Band minimum with Rashba spin–orbit coupling, in a centred rectangular lattice with plane group c2mm

A spin-½ particle in the infinite plane has H = p² + 0.8 p₁σy − 0.8 p₂σx + V, where p₁ and p₂ are the components of −i∇ along ∇x and across it (on the side of ∇y), and

V = −0.8 C₁ − 0.4 C₂
C₁ = cos x cos y
C₂ = cos 2x cos 2y

The coordinates are the phases bᵢ·r of the conventional cell's reciprocal basis, so ∇² = ∂x² + 0.75∂y², with energies in units of ħ²b₁²/2m. Reciprocal vectors G = (h, j) have integer entries with h + j even, and |G|² = h² + 0.75j². Bound its least energy E₁ over all Bloch vectors.

Bounds are rounded outwards (lower ones down, upper ones up), and squared distances are rounded up. Percentages come from the printed numbers.

Term by term, V ≥ v = −(0.8×1 + 0.4×1) = −1.2. First bound E₀, the least energy of p² + V, whose eigenfunction is positive and so fully symmetric.

function | t = p² | mean square
f₁ = 1 | 0 | 1
f₂ = cos x cos y | 1.75 | 1/4
f₃ = cos 2y | 3 | 1/2
f₄ = cos 2x | 4 | 1/2
f₅ = cos 2x cos 2y | 7 | 1/4
f₆ = cos x cos 3y | 7.75 | 1/4
f₇ = cos 3x cos y | 9.75 | 1/4
f₈ = cos 3x cos 3y | 15.75 | 1/4

C₁f₁ = f₂
C₂f₁ = f₅
Vf₁ = −0.8 f₂ − 0.4 f₅
C₁f₂ = (1/4) f₁ + (1/4) f₃ + (1/4) f₄ + (1/4) f₅
C₂f₂ = (1/4) f₂ + (1/4) f₆ + (1/4) f₇ + (1/4) f₈
Vf₂ = −0.2 f₁ − 0.1 f₂ − 0.2 f₃ − 0.2 f₄ − 0.2 f₅ − 0.1 f₆ − 0.1 f₇ − 0.1 f₈

Orthogonal to f₁ and f₂, p² + V ≥ t + v ≥ 3 − 1.2 = 1.8. So E = −0.106 is a lower bound if the Schur complement of p² + V − E on f₁ and f₂ is nonnegative. Each other function lowers that by at most the product of its couplings over t + v − E, which leaves [[a, b], [b, c]], with
a = 0.106 − 0.04/5.906 ≥ 0.0992
c = 0.439 − 0.02/1.906 − 0.02/2.906 − 0.01/5.906 − 0.0025/6.656 − 0.0025/8.656 − 0.0025/14.656 ≥ 0.419
|b| = |−0.2 − 0.02/5.906| ≤ 0.2034
As a > 0 and ac ≥ b², E₀ ≥ −0.106. From above, f₁ + u f₂ has energy (−0.4 u + 0.4125 u²)/(1 + 0.25 u²), and u = 0.46 gives E₀ ≤ −0.091. More functions give −0.1029 ≤ E₀ ≤ −0.1028.

Without V the least energy is min [p² − 0.8 |p|] = −0.16, so E₁ ≥ −1.360. Multiplying the minimizing spinor plane wave by that eigenfunction gives E₁ ≤ E₀ − 0.16 ≤ −0.262. Completing squares, H = (p₁ + 0.4σy)² + (p₂ − 0.4σx)² − 0.32 + V. A gauge field, even a matrix one, can't bring the kinetic energy below that of the spinor's modulus, so this diamagnetic inequality gives E₁ ≥ E₀ − 0.32 ≥ −0.423. Or give a share s of p² to the spin terms and the rest to V, and add the two parts' least energies. These rows include the best of s = 0.1, 0.2, …, 0.9:

s | spin part ≥ | lattice part ≥ | E₁ ≥
0.4 | −0.400 | −0.174 | −0.574
0.6 | −0.267 | −0.256 | −0.523
0.8 | −0.200 | −0.439 | −0.639

V's symmetries, with the spin turned to match, and time reversal leave 1/4 of the zone, a quadrilateral with corners Γ = (0, 0), (0, 1), (7/8, 0) and (1/8, 1). Keep 82 spinor waves, and use H ≥ p² − 0.8 |p| − 1.2 on the rest, with |p| ≥ |G| − max |k|, in a Schur complement at energy 0.8, to get a lower matrix. Cut the domain into cells, and let μ be the lower matrix's least eigenvalue at k, which is at most the lowest band there. For any point c, μ − |k − c|² is concave in k, so its least value at the corners bounds the whole cell. With rounded entries, eight triangles give E₁ ≥ −0.319:

corners | μ there | c | squared distance to c | least difference
Γ, (0, 1/2), (1/16, 1/2) | −0.152, −0.292, −0.291 | (0.02, 0.44) | 0.146, 0.004, 0.005 | −0.298
Γ, (7/16, 0), (1/2, 1/2) | −0.152, −0.290, −0.219 | (0.38, 0.17) | 0.167, 0.025, 0.097 | −0.319
Γ, (1/2, 1/2), (1/16, 1/2) | −0.152, −0.219, −0.291 | (0.2, 0.41) | 0.167, 0.097, 0.025 | −0.319
(0, 1/2), (0, 1), (1/16, 1/2) | −0.292, −0.161, −0.291 | (0.02, 0.58) | 0.006, 0.133, 0.007 | −0.298
(1/16, 1/2), (0, 1), (1/8, 1) | −0.291, −0.161, −0.197 | (0.08, 0.63) | 0.013, 0.110, 0.105 | −0.304
(1/16, 1/2), (5/16, 3/4), (1/8, 1) | −0.291, −0.250, −0.197 | (0.11, 0.62) | 0.014, 0.054, 0.109 | −0.306
(1/16, 1/2), (1/2, 1/2), (5/16, 3/4) | −0.291, −0.219, −0.250 | (0.2, 0.5) | 0.019, 0.090, 0.060 | −0.310
(7/16, 0), (7/8, 0), (1/2, 1/2) | −0.290, −0.197, −0.219 | (0.55, 0.14) | 0.028, 0.121, 0.100 | −0.319

Ritz's value at about (0, 0.492), found by the bisection below, gives E₁ ≤ −0.291525. The slack is the distance to the best upper bound, as a share of E₀ − E₁ ≈ 0.189. Now bisect the worst cell repeatedly, each half keeping its parent's bound if that is better. Here the corner values and distances aren't rounded.

method | E₁ ≥ | slack | time
diamagnetic | −0.423 | 70% | –
sharing, s = 0.6 | −0.523 | 122% | –
two triangles | −0.527 | 125% | 16 ms
eight triangles | −0.318 | 14% | 94 ms
30 triangles | −0.2958 | 2.3% | 0.3 s
120 triangles | −0.291529 | 0.0021% | 1.3 s

So −0.291529 ≤ E₁ ≤ −0.291525. At Γ the band is at least −0.152, so the minimum isn't there. The spin terms gain between 1.17 and 1.18 times what they do without V. At other couplings:

spin–orbit terms times | E₀ − E₁ | without V | a near-best k
0.5 | [0.045, 0.046] | 0.040 | (0, 0.23)
1 | [0.188, 0.189] | 0.160 | (0, 0.49)
1.5 | [0.454, 0.455] | 0.360 | (0.73, 0.02)